H₄³⁺ as a T, lowest π state: a lower bound from the local energy of a combination of Slater functions

An electron moves around these fixed nuclei, with positions (x, y, z) in bohr:
  1: charge 1 at (−1.5, 0, 0)
  2: charge 1 at (4.5, 0, 0)
  3: charge 1 at (−1.5, 6, 0)
  4: charge 1 at (−1.5, −6, 0)
E is the lowest level that is odd in z. In atomic units, without the constant repulsion between the nuclei, H = −∇²/2 + V, where V is the sum over the nuclei of −(charge)/(distance from the nucleus). The lowest such state is χ = z times a positive function, as it has no nodes beyond those that its symmetry forces. Since ∇²χ = 0, ∇²(χf) = χΔf, where Δf = ∇²f + 2∇χ·∇f/χ.
A variational calculation with many Gaussians gives E ≈ −0.5855 (computed). The task is to prove a lower bound without a basis set.

Terms that are alike share a coefficient, and are written as sums:
  Σ is over all the nuclei
  Σ_A is over nucleus 1
  Σ_K is over the pair (1, 2), 6.0 apart
  Σ_L is over the pairs (1, 3) and (1, 4), 6.0 apart
  Σ_M is over the pairs (2, 3) and (2, 4), 8.5 apart
  Σ_T is over the triples (1, 2, 3) and (1, 2, 4)
Inside a sum, a, b and d are the electron's distances from the first, second and third nucleus. So |∇a| = 1 and Δa = 4/a, and c = ∇a·∇b is the cosine of the angle between the directions to the two nuclei. Also r² = x² + y² + z².

For a positive function P, which may have cusps but no kink across a surface, the local energy of φ = χP is
  W = Hφ/φ = V − ΔP/(2P).
For any state ψ of this symmetry, integration by parts gives ⟨ψ|H − W|ψ⟩ = ∫|∇ψ − ψ∇φ/φ|²/2 ≥ 0, so E ≥ inf W (Barta's inequality). If P is a linear combination of fixed functions, W ≥ a given bound is one linear constraint on the coefficients for each point, so the best bound comes from linear programs, and needs no integrals. Only a few constraints are active. Adding a multiple of f to P changes W at the rate ((V − W)f − Δf/2)/P. The sum of these rates, weighted by the active constraints' Lagrange multipliers, is the rate at which the best bound starts to change, so it gives the coefficient's sign. The exception is an f that outgrows P far away, as a negative coefficient would then make P negative. Limits are for ε → 0⁺. Where W diverges, the constraint is that its leading coefficient is not negative, and the rates are those of that coefficient. The rates use the printed coefficients. Multipliers and optimized values are only computed. The multipliers add up to 1, apart from those where W diverges, and negligible ones are left out. “Proved” means that P > 0 and W ≥ the bound were verified for all configurations by interval arithmetic on boxes, with 1/r as a coordinate far away, and with each pole bounded through its coefficient. Proved bounds are rounded down, and the gaps and their percentages come from the bounds and E as printed.

Far away, W tends to −k²/2 if P falls off as exp(−kr), so the bound can only approach E if k ≤ √(−2E) ≈ 1.08. Start with equal orbitals on all the nuclei, P = Σ(exp(−a)). At a nucleus, W has a pole with coefficient 2/P minus the charge. For one nucleus of each kind:
  nucleus 1: P ≈ 1.007, coefficient 0.986
  nucleus 2: P ≈ 1.003, coefficient 0.994
  nucleus 3: P ≈ 1.003, coefficient 0.994
No pole is negative, and E ≥ −0.85 is proved, which leaves a gap of 0.26 to the computed E. W is lowest at (1.2, 2.6, 0), 3.7 from nucleus 1, which is constraint (1).

Each new term comes from a scan of simple ones, with exponents and constants sized from the variational calculation. Every candidate in turn is added, with all the coefficients roughly optimized, and is set aside if that fails or makes them very large. One of the rest is picked by how close its bound comes to the computed E, with a penalty for a long formula. The other candidates shown are sampled afterwards, favouring those that gain, but leaving out any that beat it or nearly tie. Pairs of the candidates shown are tried too, though some may be skipped. A pair is kept only if it looks clearly better than those tried that include the term picked and have no tiny coefficient. These tries are reported only when they are adopted.

Round 1. About 120 candidates are tried for a term βf, including these:
  f = Σ_M((b² − a²) exp(−1.5b)), Δf = Σ_M((6a²/b − 12b − 2.25a² + 6ac + 2.25b²) exp(−1.5b)).
  f = Σ_M(exp(−0.5a − 0.5b)), Δf = Σ_M((−2/a − 2/b + 0.5 + 0.5c) exp(−0.5a − 0.5b)).
  f = Σ_T((a + b + d) exp(−0.34a − 0.34b − 0.34d)).
  f = Σ_M((b² − a²) exp(−3b)), Δf = Σ_M((12a²/b − 24b − 9a² + 12ac + 9b²) exp(−3b)).
  f = y² exp(−√(30 + r²))/(30 + r²), Δf = (2/(30 + r²) − 9y²/((30 + r²)√(30 + r²)) − 18y²/(30 + r²)² + r²y²/(30 + r²)² + 5r²y²/((30 + r²)²√(30 + r²)) + 8r²y²/(30 + r²)³) exp(−√(30 + r²)).
With all the coefficients optimized again:
  f | rate at (1) | best β | bound
  Σ_M((b² − a²) exp(−1.5b)) | 0.71 | 0.0069 | −0.844
  Σ_M(exp(−0.5a − 0.5b)) | 0.13 | 9.1 | −0.738
  Σ_T((a + b + d) exp(−0.34a − 0.34b − 0.34d)) | 1.5 | 1.6 | −0.646
  Σ_M((b² − a²) exp(−3b)) | 0.0020 | no gain (meaning under about 1% of what is left to gain)
  y² exp(−√(30 + r²))/(30 + r²) | 0.0043 | 8.8 | −0.817
Keep Σ_T((a + b + d) exp(−0.34a − 0.34b − 0.34d)), so that P = Σ(exp(−a)) + β Σ_T((a + b + d) exp(−0.34a − 0.34b − 0.34d)).
With β = 1.6, E ≥ −0.647 is proved, which leaves a gap of 0.062.
At the optimum, the active constraint is:
  (1) (−3.6, 1.9, 0), 2.8 from nucleus 1: multiplier 1

Round 2. About 120 candidates are tried for a term γf, including these:
  f = Σ_K(exp(−0.8a − 0.2b)), Δf = Σ_K((−3.2/a − 0.8/b + 0.04(17 + 8c)) exp(−0.8a − 0.2b)).
  f = Σ_L(exp(−0.8a − 0.2b)), Δf = Σ_L((−3.2/a − 0.8/b + 0.04(17 + 8c)) exp(−0.8a − 0.2b)).
  f = Σ_K((a² − b²) exp(−3a)), Δf = Σ_K((−24a + 12b²/a + 9a² − 9b² + 12bc) exp(−3a)).
  f = Σ_A(a² exp(−1.5a)), Δf = Σ_A((10 − 12a + 2.25a²) exp(−1.5a)).
  f = Σ_M(exp(−0.75a − 0.75b)), Δf = Σ_M((−3/a − 3/b + 1.125 + 1.125c) exp(−0.75a − 0.75b)).
With all the coefficients optimized again:
  f | rate at (1) | best γ | bound
  Σ_K(exp(−0.8a − 0.2b)) | −0.0028 | −0.30 | −0.646
  Σ_L(exp(−0.8a − 0.2b)) | 0.031 | 5.7 | −0.626
  Σ_K((a² − b²) exp(−3a)) | 0.11 | no gain
  Σ_A(a² exp(−1.5a)) | 0.10 | 0.20 | −0.638
  Σ_M(exp(−0.75a − 0.75b)) | −0.00011 | −26 | −0.644
Keep Σ_L(exp(−0.8a − 0.2b)), so that P = Σ(exp(−a)) + β Σ_T((a + b + d) exp(−0.34a − 0.34b − 0.34d)) + γ Σ_L(exp(−0.8a − 0.2b)).
With γ = 5 and β = 3, E ≥ −0.627 is proved, which leaves a gap of 0.042.
At the optimum, the active constraints are:
  (1) (−6.3, 0, 0), 4.8 from nucleus 1: multiplier 0.87
  (2) (2.7, 0, 0), 1.8 from nucleus 2: multiplier 0.13

Round 3. So far k = 1. Try other values in P = Σ(exp(−ka)) + β Σ_T((a + b + d) exp(−ka/3 − kb/3 − kd/3)) + γ Σ_L(exp(−0.8ka − 0.2kb)), with k/3 rounded up to two digits, optimizing the coefficients for each:
  k = 0.77: −0.711
  k = 0.86: −0.677
  k = 0.94: set aside (meaning that the optimization failed, or made a coefficient far larger)
  k = 1: −0.626
So k stays at 1.

Round 4. About 120 candidates are tried for a term δf, including these:
  f = Σ_A(a exp(−a)), Δf = Σ_A((4/a − 6 + a) exp(−a)). It outgrows P far away, so δ ≥ 0.
  f = Σ_L((b − a) exp(−b)), Δf = Σ_L((−4/a + 4/b − 6 + 4a/b − a + b + 2c) exp(−b)).
  f = exp(−√(30 + r²)), Δf = (r²/(30 + r²) + r²/((30 + r²)√(30 + r²)) − 5/√(30 + r²)) exp(−√(30 + r²)).
  f = Σ_K((b − a) exp(−b)), Δf = Σ_K((−4/a + 4/b − 6 + 4a/b − a + b + 2c) exp(−b)).
With all the coefficients optimized again:
  f | rates at (1), (2) | weighted sum | best δ | bound
  Σ_A(a exp(−a)) | 0.038, −0.019 | 0.031 | 0.39 | −0.618
  Σ_L((b − a) exp(−b)) | 0.000236, −0.00172 | −0.000018 | no gain
  exp(−√(30 + r²)) | 0.00010, −0.00029 | 0.000049 | 41 | −0.624
  Σ_K((b − a) exp(−b)) | −0.00024, 0.14 | 0.018 | 0.063 | −0.625
Keep Σ_A(a exp(−a)), so that P = Σ(exp(−a)) + β Σ_T((a + b + d) exp(−0.34a − 0.34b − 0.34d)) + γ Σ_L(exp(−0.8a − 0.2b)) + δ Σ_A(a exp(−a)).
With δ = 0.4, γ = 3 and β = 3.5, E ≥ −0.619 is proved, which leaves a gap of 0.034.

So far, P = Σ(exp(−a)) + 3.5 Σ_T((a + b + d) exp(−0.34a − 0.34b − 0.34d)) + 3 Σ_L(exp(−0.8a − 0.2b)) + 0.4 Σ_A(a exp(−a))
gives E ≥ −0.619. The gap is 5.7% of the binding energy, −E.

The search went further. Those steps are left out, as each gained little or was not proved, but they did lead to a better bound. The best one proved is E ≥ −0.615, which leaves a gap of 0.030, and comes from
  P = Σ(exp(−a)) + 4.2 Σ_T((a + b + d) exp(−0.34a − 0.34b − 0.34d)) + 3 Σ_L(exp(−0.8a − 0.2b)) + 0.5 Σ_A(a exp(−a)) − 70z² exp(−√(30 + r²))/(30 + r²).